Frustrated array of π junctions on the stacked triangular lattice: moment bootstrap

On the infinite stacked triangular lattice (triangular layers directly above one another), each site has a phase θ and an integer charge n = −i∂/∂θ. A site has 6 in-plane bonds and 2 interlayer bonds. With θ_ij = θ_i − θ_j,
H = ½ Σ n_i² + Σ_in-plane cos θ_ij + ¼ Σ_interlayer cos θ_ij.
Bound the ground-state energy per site, e.

Bounds and proved ranges are rounded outwards (lower ends down, upper ends up). Gaps come from the rounded bounds.

A first lower bound is an uncertainty relation. Let C + iS = −Σ_in-plane exp i(θ − θ_j) − ¼ Σ_interlayer exp i(θ − θ_j) around a site, so that C² + S² ≤ 169/4. For A = n − i(1/4)S, A†A ≥ 0 reads n² ≥ ¼C − (1/16)S². A site's energy is at least ½n² − ½C ≥ (1/32)C² − (3/8)C − 169/128, so e ≥ −313/128.

Trial states give the upper bounds −0.789 from a mean-field product with |⟨exp iθ⟩| = 0.85; −0.797 from a product of clusters of 3 sites.

The bootstrap works with the moments of a large periodic lattice's ground state, which stays a ground state when averaged over the space group, complex conjugation, the global phase and (θ, n) → (−θ, −n). Let 1 be a neighbour of site 0 across an in-plane bond and 2 be a neighbour across an interlayer bond, with a prime for another such neighbour, and average over the choices. Products are Weyl-ordered. Then
e = ½⟨n²⟩ + 3⟨cos(θ₀ − θ₁)⟩ + ¼⟨cos(θ₀ − θ₂)⟩.
Minimizing this under constraints that the ground state obeys gives a lower bound. For any operators O, the matrix ⟨O†O′⟩ is positive (positivity), and ⟨[H, O]⟩ = 0 (stationarity). As no O can lower the energy, the matrix G(O, O′) = ½⟨O†[H, O′] + O′†[H, O]⟩ is positive too (stability). For example,
⟨[H, n₀ exp i(θ₀ − θ₁)]⟩ = 1/2 + (5/2)⟨cos(θ₁ − θ₁′)⟩ + ¼⟨cos(θ₁ − θ₂)⟩ − ⟨n₀n₁ cos(θ₀ − θ₁)⟩ + ⟨n₀² cos(θ₀ − θ₁)⟩ − ½⟨cos(2θ₀ − 2θ₁)⟩ − (5/2)⟨cos(2θ₀ − θ₁ − θ₁′)⟩ − ¼⟨cos(2θ₀ − θ₁ − θ₂)⟩ = 0
⟨[H, n₀ exp i(θ₀ − θ₂)]⟩ = 1/8 + 3⟨cos(θ₁ − θ₂)⟩ + (1/8)⟨cos(θ₂ − θ₂′)⟩ − ⟨n₀n₂ cos(θ₀ − θ₂)⟩ + ⟨n₀² cos(θ₀ − θ₂)⟩ − (1/8)⟨cos(2θ₀ − 2θ₂)⟩ − 3⟨cos(2θ₀ − θ₁ − θ₂)⟩ − (1/8)⟨cos(2θ₀ − θ₂ − θ₂′)⟩ = 0
G(n, n) = −3⟨cos(θ₀ − θ₁)⟩ − ¼⟨cos(θ₀ − θ₂)⟩
G(exp(iθ), exp(iθ)) = 1/2
G(n exp(iθ), n exp(iθ)) = 1/8 + (3/2)⟨n²⟩ − 3⟨cos(θ₀ − θ₁)⟩ − ¼⟨cos(θ₀ − θ₂)⟩
G(exp(iθ), n exp(iθ)) = 1/4 + ⟨n²⟩

The first rung is positivity for the operators 1, n₀, and n_j and exp ±iθ_0j for the 8 neighbours j of site 0. Later rungs add stationarity and stability, which grow with the moments in use, and these groups of operators (not counting any that the first rung has):
phases (9 operators): exp iθ within one step
doubles (16 operators): exp 2iθ_ij on bonds at site 0
kicks (50 operators): exp iθ_i times 1, n_i, n_j or exp iθ_ij on the same bonds
currents (32 operators): n_i exp ±iθ_ij there
Each dual certificate is checked in interval arithmetic. Its residual is controlled by a priori bounds from ⟨n²⟩ ≤ 6.6, which holds because e is at most the energy of n = 0.

Each row keeps the earlier constraints. Where there was a choice, the first column shows the gap that each candidate would leave, and the best was taken. Gaps to −0.797 are relative to the best trial state's gain over the state n = 0, which is 0.797.
gap if added | added | moments | largest matrix | e ≥ | gap | seconds (other candidates excluded)
– | first rung | 20 | 26 | −1.187 | 49% | 0.02
phases 49%, doubles 47%, kicks 29%, currents 29%, stationarity 49%, stability 49% | kicks | 66 | 50 | −1.030 | 29% | 0.05
phases 29%, doubles 29%, currents 29%, stationarity 29%, stability 29% | stationarity | 66 | 50 | −1.025 | 29% | 0.06
phases 29%, doubles 29%, currents 28%, stability 28% | stability | 310 | 50 | −1.022 | 28% | 0.3
phases 28%, doubles 28%, currents 27% | currents | 310 | 58 | −1.012 | 27% | 0.7
phases 27%, doubles 27% | doubles | 415 | 74 | −1.009 | 27% | 2
– | phases | 415 | 74 | −1.009 | 27% | 1
The last rung has 54 stationarity equations. Its gap is 28% without stability, 28% without currents, 28% without stationarity and still 27% without any one of doubles, kicks or phases.

Some optimal moments of the first and last rungs follow. They are uncertified, and quantities at an optimum use their unrounded values. Extremizing a moment on the last rung, with the energy held below the best trial state's, proves a range for it. A dash marks a first-rung moment that isn't in e.
moment | first rung | last rung | proved range
⟨n²⟩ | 0.47 | 0.68 | 0.41 to 0.91
⟨cos(θ₀ − θ₁)⟩ | −0.41 | −0.39 | −0.40 to −0.29
⟨cos(θ₀ − θ₂)⟩ | −0.71 | −0.71 | −0.76 to 0.26
⟨n₀n₁⟩ | – | −0.08 | −0.26 to 0.19
⟨cos(2θ₀ − 2θ₁)⟩ | – | 0.27 | −0.24 to 0.39
At the last optimum, G(exp(iθ), n exp(iθ))² ≤ G(exp(iθ), exp(iθ)) G(n exp(iθ), n exp(iθ)) reads 0.933² ≤ 0.500 × 2.50. In all, −1.009 ≤ e ≤ −0.797. Fitted to the last rung's moments, the operator A ≈ n₀ + 0.39i Σ_in-plane sin θ_0j + 0.33i Σ_interlayer sin θ_0j − 0.0097i Σ_in-plane sin 2θ_0j + 0.04i Σ_interlayer sin 2θ_0j has ⟨A†A⟩ = 0.00078 before rounding, against 0.68 for its first term alone, so its square is a nearly tight constraint.

With kicks, stationarity, stability, currents and doubles added, at other Josephson couplings:
factor | e ≥ | trial state's e | ⟨n²⟩
1/4 | −0.123 | −0.043 | 0.04 to 0.48
1/2 | −0.39 | −0.25 | 0.17 to 0.66
2 | −2.42 | −2.05 | 0.74 to 1.28
4 | −5.43 | −4.76 | 1.18 to 1.81